Bounds on the lowest ²A₁ and ⁴B₂ levels of LiH₃³⁺ (75° rhombus, R = 1.5 bohr)

Three electrons move in the continuum around fixed nuclei: H(1), Li, H(2) and H(3) go round a rhombus of side R, whose angle at H(1) is 75°, where R = 1.5. In atomic units Ĥ = h₁ + h₂ + h₃ + 1/r₁₂ + 1/r₁₃ + 1/r₂₃, with h = −∇²/2 − 1/r_H(1) − 3/r_Li − 1/r_H(2) − 1/r_H(3). Energies omit the nuclear repulsion, 2·1/1.5 + 2·3/1.5 + 3/1.826 + 1/2.38 ≈ 7.396. The point group is C2v, with H(1) at (0, 1.19, −0.30), Li at (0, 0, 0.61), H(2) at (0, −1.19, −0.30) and H(3) at (0, 0, −1.22). In each of the sectors ²A₁ (totally symmetric) and ⁴B₂ (transforming like y), the levels are E₀ ≤ E₁ ≤ …, with each multiplet counted once. Enclose E₀.

Bounds are rounded outwards (lower ones and ρ down, upper ones up). Percentage gaps come from the printed numbers.

The simplest bound unites the centres. With the hydrogen-like g_A = −∇²/2 − 6/r_A, h = (1/6)g_H(1) + (1/2)g_Li + (1/6)g_H(2) + (1/6)g_H(3), so dropping the repulsion and filling each g's shells gives at least −40.5 for doublets (1s² 2s) and −27 for quartets (1s 2s 2p). The states of h below −0.85 are counted by the eigenvalues above 1 of its Birman–Schwinger kernel. Expanding that in 2024 Sturmians, with a bound on the rest, shows that eigenvalue number 30 is at most 0.976, so there are only 29: 12×a₁ + 7×b₂ + 7×b₁ + 3×a₂. Gaussian orbitals |i⟩ approximate those, and 3×a₁ + b₂ + b₁ more allow for correlation. Bounds on their residuals prove h ≥ Σ eᵢ|i⟩⟨i| − 0.85(1 − P), where P projects on all 34. These are the main ones used below, with their radius about the centre of charge, their mean inverse distance from each kind of centre (which shows where they sit) and their e:

orbital | √⟨r²⟩ | ⟨1/r_H(1)⟩ | ⟨1/r_Li⟩ | ⟨1/r_H(3)⟩ | e
1a₁ | 0.809 | 0.68 | 2.97 | 0.56 | −6.405
2a₁ | 1.28 | 0.84 | 0.88 | 1.10 | −3.614
1b₂ | 1.42 | 0.95 | 0.81 | 0.61 | −3.238
1b₁ | 1.49 | 0.60 | 0.86 | 0.56 | −2.743
3a₁ | 1.9 | 0.61 | 0.82 | 0.55 | −2.464
4a₁ | 1.9 | 0.61 | 0.69 | 0.91 | −2.223
2b₂ | 2.0 | 0.62 | 0.67 | 0.56 | −2.008
5a₁ | 2.2 | 0.58 | 0.62 | 0.53 | −1.838
1a₂ | 2.2 | 0.53 | 0.52 | 0.45 | −1.739

Without repulsion a configuration has its bare energy, the sum of its e. Bazley's projection restores part of the repulsion: by Cauchy–Schwarz, 1/r₁₂ is at least the operator that is (Q r₁₂ Q)⁻¹ on a set Q of orbital pairs and 0 elsewhere. One use of it is to split Ĥ into pairs, as half the sum of hᵢ + hⱼ + 2/rᵢⱼ. Each term is then above −8.743 (³A₁) as a triplet and −9.900 (¹A₁) as a singlet. That gives (3/4)(−8.743 − 9.900) ≥ −13.983 for doublets, which have on average 3/2 pairs of each kind, and (3/2)(−8.743) ≥ −13.115 for quartets, whose three pairs are all triplets. With the three projected repulsions kept together, a state with an electron outside P is only known to lie above the other two electrons' bound plus that electron's −0.85. That is a ceiling on the bounds, at −11.260 − 0.85 = −12.110 for doublets and −9.361 − 0.85 = −10.211 for quartets. With all pairs in Q, the sectors with the lowest bounds are:

sector | lowest configuration | bare | configurations | E₀ ≥
²A₁ | (1a₁)² 2a₁ | −6.405 − 6.405 − 3.614 = −16.424 | 3559 | −13.550
²B₂ | (1a₁)² 1b₂ | −6.405 − 6.405 − 3.238 = −16.048 | 3272 | −13.167
²B₁ | (1a₁)² 1b₁ | −6.405 − 6.405 − 2.743 = −15.553 | 3272 | −12.675
²A₂ | (1a₁)² 1a₂ | −6.405 − 6.405 − 1.739 = −14.549 | 2987 | −12.115
⁴B₂ | 1a₁ 2a₁ 1b₂ | −6.405 − 3.614 − 3.238 = −13.257 | 1504 | −11.404
⁴B₁ | 1a₁ 2a₁ 1b₁ | −6.405 − 3.614 − 2.743 = −12.762 | 1504 | −10.897
⁴A₁ | 1a₁ 2a₁ 3a₁ | −6.405 − 3.614 − 2.464 = −12.483 | 1532 | −10.777
⁴A₂ | 1a₁ 1b₂ 1b₁ | −6.405 − 3.238 − 2.743 = −12.386 | 1444 | −10.502

The next bare energies in ²A₁ are (1a₁)² 3a₁ at −15.274, (1a₁)² 4a₁ at −15.033 and (1a₁)² 5a₁ at −14.648. The next bare energies in ⁴B₂ are 1a₁ 1b₂ 3a₁ at −12.107, 1a₁ 2a₁ 2b₂ at −12.027 and 1a₁ 1b₂ 4a₁ at −11.866. With Q limited to pairs of the lowest orbitals (70 s in all), the ceiling and the first two levels' bounds are:

orbitals | ²A₁ ceiling | E₀ ≥ | E₁ ≥ | ⁴B₂ ceiling | E₀ ≥ | E₁ ≥
2 | −12.278 | −13.893 | −13.783 | −10.494 | −12.648 | −12.109
3 | −12.276 | −13.891 | −13.778 | −10.259 | −11.508 | −11.474
4 | −12.273 | −13.888 | −13.775 | −10.259 | −11.508 | −11.474
6 | −12.246 | −13.737 | −13.235 | −10.244 | −11.487 | −11.403
9 | −12.236 | −13.713 | −13.068 | −10.236 | −11.462 | −10.959
13 | −12.231 | −13.701 | −12.720 | −10.232 | −11.444 | −10.601
29 | −12.217 | −13.679 | −12.699 | −10.225 | −11.430 | −10.433
31 | −12.189 | −13.645 | −12.661 | −10.218 | −11.420 | −10.421
34 | −12.110 | −13.550 | −12.573 | −10.211 | −11.404 | −10.405

For a normalized ψ of K symmetrized correlated Gaussians, λ = ⟨Ĥ⟩ is an upper bound and r = (Ĥ − λ)ψ is the residual. If λ < ρ ≤ E₁, then (Ĥ − E₀)(Ĥ − ρ) ≥ 0, which gives Temple's E₀ ≥ λ − ‖r‖²/(ρ − λ). Even with half its kinetic energy, h is certified to stay above −11.9. So with T the electrons' kinetic energy and any s > 0, Ĥ + c ≥ (T + s)/2 for c = 35.7 + s/2. Dividing the product by Ĥ + c discounts the residual's short wavelengths, and gives the weighted bound E₀ ≥ λ − μ(ρ + c)/(ρ − λ) for a certified μ ≥ 2⟨r|(T + s)⁻¹|r⟩. Both norms are rounded up far enough to cover the rounding of λ.

²A₁ has ρ = −12.573, s = 10 and c = 40.7:

K | λ | ‖r‖² | μ | Temple's bound | weighted bound | seconds
2 | −13.066 | 37.6 | 0.424 | −89.4 | −37.257 | 0.2
4 | −13.211 | 26.5 | 0.190 | −54.8 | −21.588 | 0.4
8 | −13.292 | 14.8 | 0.0854 | −33.9 | −16.633 | 0.9
16 | −13.335 | 14.1 | 0.0480 | −31.9 | −15.107 | 2.2
32 | −13.355 | 8.64 | 0.0158 | −24.5 | −13.924 | 7.7
64 | −13.362 | 4.95 | 0.00464 | −19.64 | −13.528 | 28
128 | −13.3645 | 2.43 | 0.00116 | −16.44 | −13.4058 | 110

In the last row ρ − λ = 0.7915, so the weighted bound subtracts 0.00116·28.127/0.7915 ≤ 0.0413.

⁴B₂ has ρ = −10.405, s = 10 and c = 40.7:

K | λ | ‖r‖² | μ | Temple's bound | weighted bound | seconds
2 | −11.027 | 25.9 | 0.388 | −52.7 | −29.925 | 0.3
4 | −11.193 | 19.3 | 0.169 | −35.7 | −17.691 | 0.7
8 | −11.286 | 13.8 | 0.0914 | −27.0 | −14.429 | 1.7
16 | −11.331 | 9.23 | 0.0381 | −21.30 | −12.578 | 4.0
32 | −11.348 | 6.02 | 0.0142 | −17.74 | −11.805 | 11
64 | −11.355 | 3.30 | 0.00399 | −14.83 | −11.483 | 32
128 | −11.3571 | 1.54 | 0.00115 | −12.98 | −11.3937 | 110

In the last row ρ − λ = 0.9521, so the weighted bound subtracts 0.00115·30.295/0.9521 ≤ 0.0366.

Here are the lower bounds together. In brackets is each one's gap to the best upper bound, relative to the ionization energy (the ion's ground energy, from a separate trial function, less this level's upper bound: −11.114 + 13.364 = 2.250 for ²A₁) and the mean electron repulsion (1.779 for ⁴B₂).

method | ²A₁ | ⁴B₂
united centres | −40.5 (1206%) | −27 (879%)
bare | −16.424 (136%) | −13.257 (107%)
pairs | −13.983 (27%) | −13.115 (99%)
Bazley, 34 orbitals | −13.550 (8.2%) | −11.404 (2.6%)
Temple | −16.44 (137%) | −12.98 (91%)
weighted | −13.4058 (1.8%) | −11.3937 (2.1%)
E₀ ∈ | [−13.4058, −13.3645] | [−11.3937, −11.3571]

⁴B₂ − ²A₁ is in [1.9708, 2.0487], and the first row whose bound on ⁴B₂ proves that order is "bare". Adding at least 7.396 for the centres puts ²A₁ above −6.010, at least 1.712 above separated ground-state Li⁺ + H + H⁺ + H⁺ (at most −(3 − 5/16)² − 1/2 ≤ −7.722, by a screened 1s² trial function). Adding at least 7.396 for the centres puts ⁴B₂ above −3.998, at least 1.502 above separated ground-state Li²⁺ + H + H + H⁺ (−9/2 − 1/2 − 1/2 = −5.5). The lowest doublet is ²A₁, as the same methods give ²B₂ ≥ −13.167, ²B₁ ≥ −12.675 and ²A₂ ≥ −12.115. The lowest quartet is ⁴B₂, as the same methods give ⁴B₁ ≥ −10.897, ⁴A₁ ≥ −10.777 and ⁴A₂ ≥ −10.502. The last trial functions have these means, which are not bounds (Σ runs over the electrons or their pairs, and equivalent centres are averaged):

state | kinetic energy | r₁₂ | Σ1/rᵢⱼ | Σ1/r_H(1) | Σ1/r_Li | Σ1/r_H(3)
²A₁ | 8.531 | 1.56 | 2.782 | 2.140 | 6.030 | 2.309
⁴B₂ | 7.196 | 1.95 | 1.779 | 2.421 | 4.415 | 2.247